Moment hierarchy for the spin-1/2 XXZ model in a field on the Lieb lattice, Δ = 1.5, h = 2.5

Spins 1/2 with Pauli matrices X, Y, Z sit on the infinite Lieb lattice (a square lattice with an extra site on every bond). Its 2D cell has three sites (A, B1, B2), and B1(0,1) is B1 shifted by (0,1) cells. Each cell's four bonds are equivalent, with J = 1: A–B1, A–B1(0,1), A–B2, A–B2(1,0).
H = Σ J (XᵢXⱼ + YᵢYⱼ + Δ ZᵢZⱼ) − h Σ Zᵢ counts each bond once, with Δ = 1.5 and h = 2.5. Bound the ground-state energy per site, e.

Bounds and proved ranges are rounded outwards (lower ends down, upper ends up). Gaps and percentages come from the printed numbers.

Let t be the mean of ⟨XX + YY⟩ over the bonds, z that of ⟨ZZ⟩ over the bonds and m(A), m(B) those of ⟨Z⟩ over each letter's sites. Then e = (4/3)t + 2z − (5/6)m(A) − (5/3)m(B). Averaged over spin rotations about z, a bond has ⟨XX⟩ = ⟨YY⟩ = t/2. Squares give a first bound. Products are symmetrized, so that anticommuting strings cancel, and a string outside H is bounded by ±1.
Call A site 0 and B1, B2, B1(0,1), B2(1,0) sites 1 to 4, with T₁ = X₀X₁+X₀X₂+X₀X₃+X₀X₄+Y₀Y₁+Y₀Y₂+Y₀Y₃+Y₀Y₄, T₂ = Z₀Z₁+Z₀Z₂+Z₀Z₃+Z₀Z₄ and T₃ = Z₀. For V = 5.7 + 0.6 T₁ + T₂ − 0.9 T₃,
  0 ≤ V² = 32.49 + 6.84 T₁ + 11.4 T₂ − 10.26 T₃ + 0.36 T₁² + 1.2 T₁T₂ − 1.08 T₁T₃ + T₂² − 1.8 T₂T₃ + 0.81 T₃².
On average T₁ = 4t, T₂ = 4z, T₃ = m(A), T₁² ≤ 32 − 8z, T₁T₂ = −4t, T₁T₃ = 0, T₂² ≤ 16, T₂T₃ = 4m(B) and T₃² = 1, so 22.56 t + 42.72 z − 10.26 m(A) − 7.2 m(B) ≥ −60.82.
Call B1 site 0 and A, A(0,−1) sites 1 to 2, with T₁ = X₀X₁+X₀X₂+Y₀Y₁+Y₀Y₂, T₂ = Z₀Z₁+Z₀Z₂ and T₃ = Z₀. For V = −2.2 − 0.4 T₁ − 0.5 T₂ + T₃,
  0 ≤ V² = 4.84 + 1.76 T₁ + 2.2 T₂ − 4.4 T₃ + 0.16 T₁² + 0.4 T₁T₂ − 0.8 T₁T₃ + 0.25 T₂² − T₂T₃ + T₃².
On average T₁ = 2t, T₂ = 2z, T₃ = m(B), T₁² ≤ 8 − 4z, T₁T₂ = −2t, T₁T₃ = 0, T₂² ≤ 4, T₂T₃ = 2m(A) and T₃² = 1, so 2.72 t + 3.76 z − 2m(A) − 4.4 m(B) ≥ −8.12.
Multiplying by 0.01575 and 0.353 and adding gives e ≥ −3.82428 + R, with the remainder R = 0.01786 t − 0.00012 z + 0.03427 m(A) − 0.00007 m(B) (rounded away from zero). Since t ≥ −2, z ≤ 1, m(A) ≥ −1 and m(B) ≤ 1, R ≥ −0.07018. So e ≥ −3.8945.

Any state bounds e from above. These repeat a unit along the given cell vectors, perhaps with commuting or disjoint gates on top, so that interval arithmetic can evaluate them on the infinite lattice.
optimized unit | repeated by | e ≤
three unentangled spins | (1,0) (0,1) | −2.8333
three spins with 4 commuting gates exp(−iθSᶻSᶻ), one a bond, in local axes | (1,0) (0,1) | −3.2159
one 15-site cluster | (2,−1) (1,2) | −3.1474
one 12-site cluster joined by three 4-site gates | (2,0) (1,−2) | −3.2419

The matrix ⟨P†Q⟩ over any list of operators is positive semidefinite in every state. A ground state averaged over symmetries keeps its energy, so entries can be equated under translations and 8 point operations, and many vanish or coincide by spin symmetries and time reversal. Optimizing over the remaining entries, or moments, is a semidefinite program, whose dual certificate is verified in interval arithmetic. Lists are centred on A and B1, with 1 included, and reach is the sum of an operator's sites' distances from the centre, in bonds. For example, with A, B1, B2, B1(0,1) as sites 0 to 3, the matrix's real part includes
P \ Q | X₀ | X₁ | X₂ | iZ₀Y₂ | iZ₀Y₃
X₀ | 1 | (1/2)t | (1/2)t | (1/2)t | (1/2)t
X₁ | (1/2)t | 1 | ⟨X₁X₂⟩ | 0 | 0
X₂ | (1/2)t | ⟨X₁X₂⟩ | 1 | −z | 0
iZ₀Y₂ | (1/2)t | 0 | −z | 1 | ⟨X₁X₂⟩
iZ₀Y₃ | (1/2)t | 0 | 0 | ⟨X₁X₂⟩ | 1

rung | operators added (how many at each centre) | moments | e ≥ | relative gap to −3.2419 | uncertified t, z, m(A), m(B) | seconds
1 | X, Y, Z to reach 1 (15+9); H's own bond strings to reach 1 (12+6) | 16 | −3.4196 | 5.5% | −0.79, −0.74, −0.55, 0.81 | <0.1
2 | X, Y, Z to reach 4 (87+93); H's own bond strings to reach 5 (60+42) | 255 | −3.4133 | 5.3% | −0.78, −0.74, −0.55, 0.81 | 0.3
3 | other Pauli strings on bonds to reach 3 (48+48) | 357 | −3.2571 | 0.47% | −0.61, −0.80, −0.77, 0.89 | 0.5
4 | products of spins two steps apart to reach 2 (90+63) | 709 | −3.2497 | 0.24% | −0.59, −0.82, −0.80, 0.90 | 1
5 | three-spin products to reach 2 (162+27) | 1073 | −3.2479 | 0.19% | −0.58, −0.82, −0.80, 0.90 | 3
6 | X, Y, Z to reach 6 (183+195); H's own bond strings to reach 7 (96+96); other Pauli strings on bonds to reach 7 (192+192); products of spins two steps apart to reach 4 (198+171); three-spin products to reach 5 (270+351) | 6181 | −3.2452 | 0.10% | −0.57, −0.82, −0.81, 0.91 | 120
Three-spin products live on connected triples.

Starting from rung 5's −3.2479, each group of operators is either dropped or extended by one shell, and the extensions' gains were used to choose rung 6:
operators | e ≥ if dropped | next reach (how many) | moments | e ≥ if extended
X, Y, Z | −3.2555 | 5 (147+123) | 1437 | −3.2476
H's own bond strings | −3.2488 | 7 (96+96) | 1441 | −3.2478
other Pauli strings on bonds | −3.2516 | 5 (120+84) | 1408 | −3.2462
products of spins two steps apart | −3.2497 | 4 (198+171) | 1804 | −3.2474
three-spin products | −3.2497 | 3 (270+189) | 1385 | −3.2466
Dropping X, Y, Z costs most, 0.0076 or 127% of that rung's gap. Of the extensions that were run, that of other Pauli strings on bonds gains most, 0.0017 or 28% of that rung's gap. Adding other Pauli strings on bonds gained 0.1562 at first, but only 0.0037 of that is lost by dropping them now.

Rung 6 raises the −3.8945 worked out above to −3.2452, with a separate certificate that isn't printed. So −3.2452 ≤ e ≤ −3.2419, which is 0.4086 to 0.4119 below the unentangled state's −2.8333. Diagonalizing 12 sites with periods (2,0) (0,2) gives an uncertified −3.2633, which the lower bound rules out for the infinite lattice. Minimizing and maximizing a mean under rung 5 and e ≤ −3.2419 bounds it too.
symmetry-averaged mean | rung 6, uncertified | best trial state | proved range
t | −0.575 | −0.564 | −0.647 to −0.519
z | −0.823 | −0.828 | −0.858 to −0.772
m(A) | −0.810 | −0.820 | not run
m(B) | 0.905 | 0.910 | 0.871 to 0.925
XX on A–A(1,0) (2 steps) | 0.048 | not run | 0.031 to 0.082
XX on A–B1(1,0) (3 steps) | −0.018 | not run | −0.054 to 0.009
XX on A–B1(0,−1) (3 steps) | −0.016 | not run | −0.062 to 0.019
XX on A–A(1,1) (4 steps) | 0.009 | not run | not run
XX on A–A(2,0) (4 steps) | 0.005 | not run | not run

At other values of h, rung 5 and a state with commuting gates, its repeating unit and angles chosen afresh for each row, give these bounds, beside the rung's uncertified means:
h | e ≥ | e ≤ | relative gap | t | z | m(A) | m(B) | XX on A–A(1,0)
1 | −2.7478 | −2.7187 | 1.1% | −0.58 | −0.82 | −0.80 | 0.90 | 0.05
1.5 | −2.9144 | −2.8844 | 1.0% | −0.58 | −0.82 | −0.80 | 0.90 | 0.05
2 | −3.0811 | −3.0502 | 1.0% | −0.58 | −0.82 | −0.80 | 0.90 | 0.06
3 | −3.4147 | −3.3817 | 0.98% | −0.58 | −0.82 | −0.80 | 0.90 | 0.06
3.5 | −3.5816 | −3.5474 | 0.96% | −0.59 | −0.82 | −0.80 | 0.90 | 0.06
4.5 | −3.9156 | −3.8790 | 0.94% | −0.59 | −0.81 | −0.79 | 0.90 | 0.06